Glauber dynamics of the Ising ferromagnet in a field on the honeycomb lattice with a site on every edge

Every site of the honeycomb lattice with a site on every edge (each corner site has 3 neighbours; each edge site has 2 neighbours) has a spin + or −. A configuration's weight has a factor 5/2 per bond with equal spins and 2 per +. At rate 1 each site is redrawn given the rest. Bound the generator's least nonzero decay rate Δ, for all large periodic systems whose sides are multiples of 6 cells.

All bounds and ranges are rounded outwards (lower limits down, upper ones up). The percentage width comes from the printed bounds.

Dobrushin's bound. A one-site difference between two coupled copies heals at rate 1. It spreads to a neighbour no faster than its influence, the total variation by which it changes that neighbour's law. So Δ ≥ 1 − Σ influence. Throughout, outside neighbours are treated as independent, even if shared or adjacent, which only adds cases. A site's law, as one neighbour (the partner) changes, with one row for each value of its odds:
other neighbours | odds +:− without the partner | P(+) if the partner is +, − | influence
corner site:
++ | 25:2 | 125/129, 5/6 | 35/258
+− | 2:1 | 5/6, 4/9 | 7/18
−− | 8:25 | 4/9, 16/141 | 140/423
edge site:
+ | 5:1 | 25/27, 2/3 | 7/27
− | 4:5 | 2/3, 8/33 | 14/33
Here weighting corner and edge sites 55:43 multiplies each term by the neighbour's weight over the site's, and 1 − max((129/55)·14/33, (110/43)·7/18) gives Δ ≥ 3/605.

Pairs. Minus the generator is a sum H of projectors hₓ = 1 − (conditional average over site x), which commute unless adjacent, so H² ≥ H + Σ{h,h′} over bonds. Also {h,h′} ≥ −c(th + h′/t) for any t > 0, with c the two sites' maximal correlation given the rest. The largest distinct values:
their odds without each other | joint weights | c²
25:2, 5:1 | [[125,10], [4,2]] | 210²/(135·6·129·12) = 0.0352
25:2, 4:5 | [[250,125], [8,25]] | 5250²/(375·33·258·150) = 0.0576
2:1, 5:1 | [[50,4], [10,5]] | 210²/(54·15·60·9) = 49/486
2:1, 4:5 | [[40,20], [8,25]] | 840²/(60·33·48·45) = 49/297
8:25, 5:1 | [[200,16], [250,125]] | 21000²/(216·375·450·141) = 0.0858
8:25, 4:5 | [[32,16], [40,125]] | 3360²/(48·165·72·141) = 0.140
So c ≤ 0.4062. Then weighting corner and edge sites 49:40 multiplies each term by the neighbour's weight over the site's, and 1 − max((120/49)·0.4062, (49/20)·0.4062) gives Δ ≥ 0.00481.

The coefficient of h may depend on the other sites, which h leaves alone. An exact check shows {h,h′} + ah + a′h′ ≥ 0 with these a, listed by the site's odds without its partner, for partner +, −:
corner site: 25:2 → 0.28, 0.04; 2:1 → 0.41, 0.26; 8:25 → 0.33, 0.28
edge site: 5:1 → 0.42, 0.25; 4:5 → 0.6, 0.42
Over its bonds, a site's a add up to 3·0.28 = 0.84 amid +++ (corner); 0.04 + 2·0.41 = 0.86 amid ++− (corner); 2·0.26 + 0.33 = 0.85 amid +−− (corner); 3·0.28 = 0.84 amid −−− (corner); 2·0.42 = 0.84 amid ++ (edge); 0.25 + 0.6 = 0.85 amid +− (edge); 2·0.42 = 0.84 amid −− (edge). The largest possible sum is 0.86, so Δ ≥ 0.14.

Clusters. A semidefinite program shares the products in H² among the bonds and the connected sets of k sites, so that each set's Σb{h,h′} + Σah is ≥ 0 for every boundary. Then Δ ≥ 1 − Σa, summed over the sets that contain a site.
k | shapes | boundary cases | Δ ≥ (each a constant) | Δ ≥ (each a depends on the neighbours) | unknowns in the latter | seconds
2 | 1 | 6 | 0.00506 | 0.160 | 10 | 0.02
3 | 2 | 18 | 0.134 | 0.227 | 33 | 0.03
4 | 2 | 22 | 0.138 | 0.270 | 48 | 0.07
5 | 3 | 37 | 0.187 | 0.308 | 80 | 0.7
Without the positive products of non-neighbours, k = 5 gives 0.182.

Upper bound. Δ ≤ ⟨H²⟩/⟨H⟩ for any test function. Take Σεₓuₓ, with u = 1, −1 on +, − and ε of one sign, of size 3:2 on corner and edge sites. With dₓ = hₓuₓ, the ratio is 1 + 2Σ_bonds Re(ε*ε′)⟨dd′⟩/Σ_sites |ε|²⟨d²⟩. Each average lies between its extremes over all boundary conditions of a surrounding patch:
patch | ⟨d²⟩ corner | ⟨d²⟩ edge | ⟨dd′⟩ | Δ ≤
5 sites (0.01 s) | 0.246 to 0.554 | 0.347 to 0.702 | −0.209 to −0.066 | 0.742
10 sites (0.02 s) | 0.266 to 0.424 | 0.374 to 0.499 | −0.137 to −0.074 | 0.609
14 sites (0.03 s) | 0.275 to 0.344 | 0.378 to 0.457 | −0.11 to −0.076 | 0.532
20 sites (0.5 s) | 0.277 to 0.318 | 0.382 to 0.411 | −0.0936 to −0.0781 | 0.473
Per cell, the last is 1 + (−72·0.0781)/(18·0.318 + 12·0.411). So 0.308 ≤ Δ ≤ 0.473, a width of 35% of the upper bound.